Ground state of a quantum graph with one independent loop and ten Dirichlet ends

The wires are AB, AC, BE, CD, DF, EG, EK, FH, GI, HK, IJ, JL, AO, BO, CO, DO, FO, GO, HO, IO, JO, KO of length 1. On each, the Hamiltonian is −d²/dx². At an end marked O, ψ = 0. At the vertices A to L, ψ is continuous and its outgoing slopes add up to zero. Bound the lowest level λ₁.

Bounds are rounded outwards (lower ones down, upper ones up), and the tabulated energies are rounded up. Gaps come from the printed bounds.

The total length is 22, and cutting JL would isolate a part from O, so rearrangement onto an interval with one free end gives λ₁ ≥ π²/1936 ≥ 0.00509.

The torsion function w solves −w″ = 1. Its vertex values, named after the vertices, obey Σ(own − neighbour's)/ℓ = Σℓ/2, summed over a vertex's wires, of lengths ℓ:

6A − 2B − 2C = 3
−2A + 6B − 2E = 3
−2A + 6C − 2D = 3
−2C + 6D − 2F = 3
−2B + 6E − 2G − 2K = 3
−2D + 6F − 2H = 3
−2E + 6G − 2I = 3
−2F + 6H − 2K = 3
−2G + 6I − 2J = 3
−2I + 6J − 2L = 3
−2E − 2H + 6K = 3
−2J + 2L = 1

So (A, B, C, D, E, F, G, H, I, J, K, L) = (367, 411, 351, 347, 527, 351, 420, 367, 394, 423, 411, 536)/226.

wire | ℓ | w, with x from the first end | maximum | ∫w | ∫w²
AB | 1 | 367/226 + 157x/226 − x²/2 | 1.865 at x = 157/226 | 1.8046 | 3.261
AC | 1 | 367/226 + 97x/226 − x²/2 | 1.716 at x = 97/226 | 1.6718 | 2.797
BE | 1 | 411/226 + 229x/226 − x²/2 | 2.332 at E | 2.1586 | 4.683
CD | 1 | 351/226 + 109x/226 − x²/2 | 1.669 at x = 109/226 | 1.6276 | 2.650
DF | 1 | 347/226 + 117x/226 − x²/2 | 1.669 at x = 117/226 | 1.6276 | 2.650
EG | 1 | 527/226 + 3x/113 − x²/2 | 2.332 at x = 3/113 | 2.1785 | 4.766
EK | 1 | 527/226 − 3x/226 − x²/2 | 2.332 at E | 2.1586 | 4.683
FH | 1 | 351/226 + 129x/226 − x²/2 | 1.716 at x = 129/226 | 1.6718 | 2.797
GI | 1 | 210/113 + 87x/226 − x²/2 | 1.933 at x = 87/226 | 1.8842 | 3.553
HK | 1 | 367/226 + 157x/226 − x²/2 | 1.865 at x = 157/226 | 1.8046 | 3.261
IJ | 1 | 197/113 + 71x/113 − x²/2 | 1.941 at x = 71/113 | 1.8909 | 3.578
JL | 1 | 423/226 + x − x²/2 | 2.3717 at L | 2.2050 | 4.884
AO | 1 | 367/226 − 127x/113 − x²/2 | 1.624 at A | 0.8953 | 1.023
BO | 1 | 411/226 − 149x/113 − x²/2 | 1.819 at B | 0.9926 | 1.262
CO | 1 | 351/226 − 119x/113 − x²/2 | 1.553 at C | 0.8599 | 0.942
DO | 1 | 347/226 − 117x/113 − x²/2 | 1.535 at D | 0.8510 | 0.922
FO | 1 | 351/226 − 119x/113 − x²/2 | 1.553 at F | 0.8599 | 0.942
GO | 1 | 210/113 − 307x/226 − x²/2 | 1.858 at G | 1.0125 | 1.314
HO | 1 | 367/226 − 127x/113 − x²/2 | 1.624 at H | 0.8953 | 1.023
IO | 1 | 197/113 − 281x/226 − x²/2 | 1.743 at I | 0.9550 | 1.167
JO | 1 | 423/226 − 155x/113 − x²/2 | 1.872 at J | 1.0192 | 1.332
KO | 1 | 411/226 − 149x/113 − x²/2 | 1.819 at K | 0.9926 | 1.262

For a positive function, the least value of −w″/w is a lower bound (Barta), so λ₁ ≥ 1/max w ≥ 0.4216. As a trial state, w gives λ₁ ≤ ∫w/∫w² ≈ 32.017/54.752, at most 0.5848.

Grounding one more vertex (ψ = 0 there) gives a lowest level of at most λ₂. The new torsion function peaks at 2.349 for A, 2.309 for B, 2.362 for C, 2.366 for D, 57/26 for E, 2.362 for F, 2 for G, 2.349 for H, 2.041 for I, 2.208 for J, 2.309 for K and 2.271 for L. With G grounded it has A = 3/2, B = 3/2, C = 3/2, D = 3/2, E = 3/2, F = 3/2, H = 3/2, I = 1, J = 3/2, K = 3/2, L = 2 and peaks at L, so Barta gives λ₂ ≥ 0.500.

With more digits, the energy of w is 32.0170/54.7517 ≈ 0.58477, and its variance is 22/54.7517 − 0.58477² ≈ 0.05986. Temple's inequality needs λ₂ above that energy, so 0.5 is of no use with w. Each further step solves −v″ = w and replaces w by v. The table gives its energy and variance, and Temple's bound both with λ₂ ≥ 0.5 and with λ₂ ≥ 0.707, which an exact count of levels proves.

step | upper | variance | lower, with 0.5 | with 0.707 | smaller gap/upper | time so far
1 | 0.58477 | 0.05986 | no bound | 0.0950 | 84% | <1 ms
2 | 0.5716 | 0.00213 | no bound | 0.5558 | 2.8% | 3 ms
3 | 0.56779 | 0.000863 | no bound | 0.5615 | 1.1% | 6 ms
4 | 0.56593 | 0.000443 | no bound | 0.5627 | 0.57% | 9 ms

With the bound on λ₂ at 1.25 times the last energy, this converges slowly. On a wire of length ℓ, a solution of energy k² is fixed by its end values, which allows an exact count. The number of levels below k² is Σ⌊kℓ/π⌋ plus the number of negative Gaussian pivots of the vertex matrix with diagonal Σ cot kℓ and off-diagonals −1/sin kℓ.

Here every kℓ is below π, so only the pivots count.

k | pivots, A to L | count
0.7505 | 3.22, 2.55, 2.37, 2.31, 2.29, 2.28, 2.27, 2.27, 2.27, 2.27, 0.564, 0.00022 | 0
0.7506 | 3.22, 2.55, 2.37, 2.31, 2.29, 2.28, 2.27, 2.27, 2.27, 2.27, 0.562, −0.00066 | 1

The count alone gives 0.56325 ≤ λ₁ ≤ 0.56341.